Bounds on BeLiHe⁷⁺ (line, R = 0.5 bohr) carried over from other molecules

Two electrons move in the continuum around fixed nuclei: Be, Li and He lie on a line in that order, with spacing R, where R = 0.5. In atomic units Ĥ = h₁ + h₂ + 1/r₁₂, with h = −∇²/2 − 4/r_Be − 3/r_Li − 2/r_He. Energies omit the nuclear repulsion, 6/0.5 + 12/0.5 + 8/1 = 44. The point group is C∞v, of whose rotations about the z axis only multiples of 45° are used to sort the states. How well do certified results for other charges and sizes bound the energy E of its lowest singlet and triplet, with no new integral?

Bounds are rounded outwards (lower ones down, upper ones up), with L/κ and its weighted sum rounded down. Percentages come from the printed numbers.

Let another molecule have the certified lower bound L, and fit on some of these centres when enlarged κ times. Scaling gives κT − ΣZ/r + 1/r₁₂ ≥ L/κ with its charges Z, where T is the kinetic energy. From a library of solved molecules of comparable charge and size, a linear program picks some, with weights w that use no more repulsion than Ĥ has (Σw ≤ 1), and leave a share t = 1 − Σwκ ≥ 0 of T. If charges totalling z are still missing, they and tT are bounded like a hydrogenic atom, which costs z²/t for singlets and 5z²/(8t) for triplets. Then E is at least Σ wL/κ less that cost. Each row names a molecule, its charges and the centres that it is put on, and κ is the first two centres' distance here over that in the molecule (rounded up if irrational).

singlets of diatomics | L | κ | Z at Be | Z at Li | Z at He | L/κ | w
LiHe³⁺ (3, 2) on Li, Be | −11.675 | 0.5/1 = 0.5 | 2 | 3 | 0 | −23.350 | 1/3
CBe⁸⁺ (6, 4) on Li, Be | −54.199 | 0.5/0.4 = 1.25 | 4 | 6 | 0 | −43.360 | 1/3
C₂¹⁰⁺ (6, 6) on Be, He | −50.861 | 1/0.8 = 1.25 | 6 | 0 | 6 | −40.689 | 1/3
weighted sum |  | 1 | 4 | 3 | 2 | −35.7997 | 1

No charge is missing, so E ≥ −35.7997.

singlets of up to three centres | L | κ | Z at Be | Z at Li | Z at He | L/κ | w
LiHe₂⁵⁺ (3, 2, 2) on Be, Li, He | −18.730 | 0.5/0.6 = 5/6 | 3 | 2 | 2 | −22.476 | 4/11
BeHe₂⁶⁺ (4, 2, 2) on Be, Li, He | −24.516 | 0.5/0.6 = 5/6 | 4 | 2 | 2 | −29.420 | 2/11
Be₂Li⁹⁺ (4, 3, 4) on Be, Li, He | −39.295 | 0.5/0.5 = 1 | 4 | 3 | 4 | −39.295 | 2/11
Be₂H⁷⁺ (4, 4, 1) on Be, Li, He | −35.635 | 0.5/0.5 = 1 | 4 | 4 | 1 | −35.635 | 2/11
ON¹³⁺ (8, 7) on Be, Li | −123.252 | 0.5/0.25 = 2 | 8 | 7 | 0 | −61.626 | 1/11
weighted sum |  | 1 | 4 | 3 | 2 | −32.7482 | 1

No charge is missing, so E ≥ −32.7482. From above, the library's best singlet trial function for this shape, that of Li₂H⁵⁺ (3, 3, 1) on Be, Li, He, with κ = 5/6, has T ≤ 10.788, 1/r₁₂ ≤ 1.885 and Σ1/r ≥ 4.899 at Be, 5.559 at Li and 2.542 at He, so E ≤ 10.788/(5/6)² + (1.885 − 4·4.899 − 3·5.559 − 2·2.542)/(5/6) ≤ −31.831.

triplets of diatomics | L | κ | Z at Be | Z at Li | Z at He | L/κ | w
LiHe³⁺ (3, 2) on Li, Be | −9.863 | 0.5/1 = 0.5 | 2 | 3 | 0 | −19.726 | 1/3
CBe⁸⁺ (6, 4) on Li, Be | −43.030 | 0.5/0.4 = 1.25 | 4 | 6 | 0 | −34.424 | 1/3
C₂¹⁰⁺ (6, 6) on Be, He | −49.728 | 1/0.8 = 1.25 | 6 | 0 | 6 | −39.783 | 1/3
weighted sum |  | 1 | 4 | 3 | 2 | −31.3110 | 1

No charge is missing, so E ≥ −31.3110.

triplets of up to three centres | L | κ | Z at Be | Z at Li | Z at He | L/κ | w
Li₂He⁶⁺ (3, 3, 2) on Be, Li, He | −20.683 | 0.5/0.6 = 5/6 | 3 | 3 | 2 | −24.820 | 10/37
BeHe₂⁶⁺ (4, 2, 2) on Be, Li, He | −21.167 | 0.5/0.6 = 5/6 | 4 | 2 | 2 | −25.401 | 16/37
Be₂Li⁹⁺ (4, 4, 3) on Be, Li, He | −37.064 | 0.5/0.5 = 1 | 4 | 4 | 3 | −37.064 | 2/37
Be₃¹⁰⁺ (4, 4, 4) on Be, Li, He | −46.184 | 0.5/0.4 = 1.25 | 4 | 4 | 4 | −36.948 | 4/37
CB⁹⁺ (6, 5) on Be, Li | −53.485 | 0.5/0.3 = 5/3 | 6 | 5 | 0 | −32.091 | 5/37
weighted sum |  | 1 | 4 | 3 | 2 | −28.0268 | 1

No charge is missing, so E ≥ −28.0268. From above, the library's best triplet trial function for this shape, that of Li₂He⁶⁺ (3, 3, 2) on Be, Li, He, with κ = 5/6, has T ≤ 12.378, 1/r₁₂ ≤ 1.159 and Σ1/r ≥ 4.495 at Be, 4.724 at Li and 3.279 at He, so E ≤ 12.378/(5/6)² + (1.159 − 4·4.495 − 3·4.724 − 2·3.279)/(5/6) ≤ −27.236.

Solving this system directly shows the losses. In brackets is each bound's distance from the direct upper bound, relative to the ionization energy (the ion's ground energy, from a separate trial function, less this level's upper bound: −17.237 + 32.115 = 14.878 for ¹Σ⁺, −17.237 + 27.487 = 10.250 for ³Σ⁺):

spin | direct enclosure | direct, without electron repulsion | carried lower bounds | carried upper bound
singlet | [−32.1160282, −32.1159626] | −34.478 (16%) | −35.7997 (25%), −32.7482 (4.2%) | −31.831 (1.9%)
triplet | [−27.487756, −27.487633] | −28.879 (14%) | −31.3110 (37%), −28.0268 (5.3%) | −27.236 (2.5%)

The carried bounds alone put the triplet at least 3.8042 above the singlet.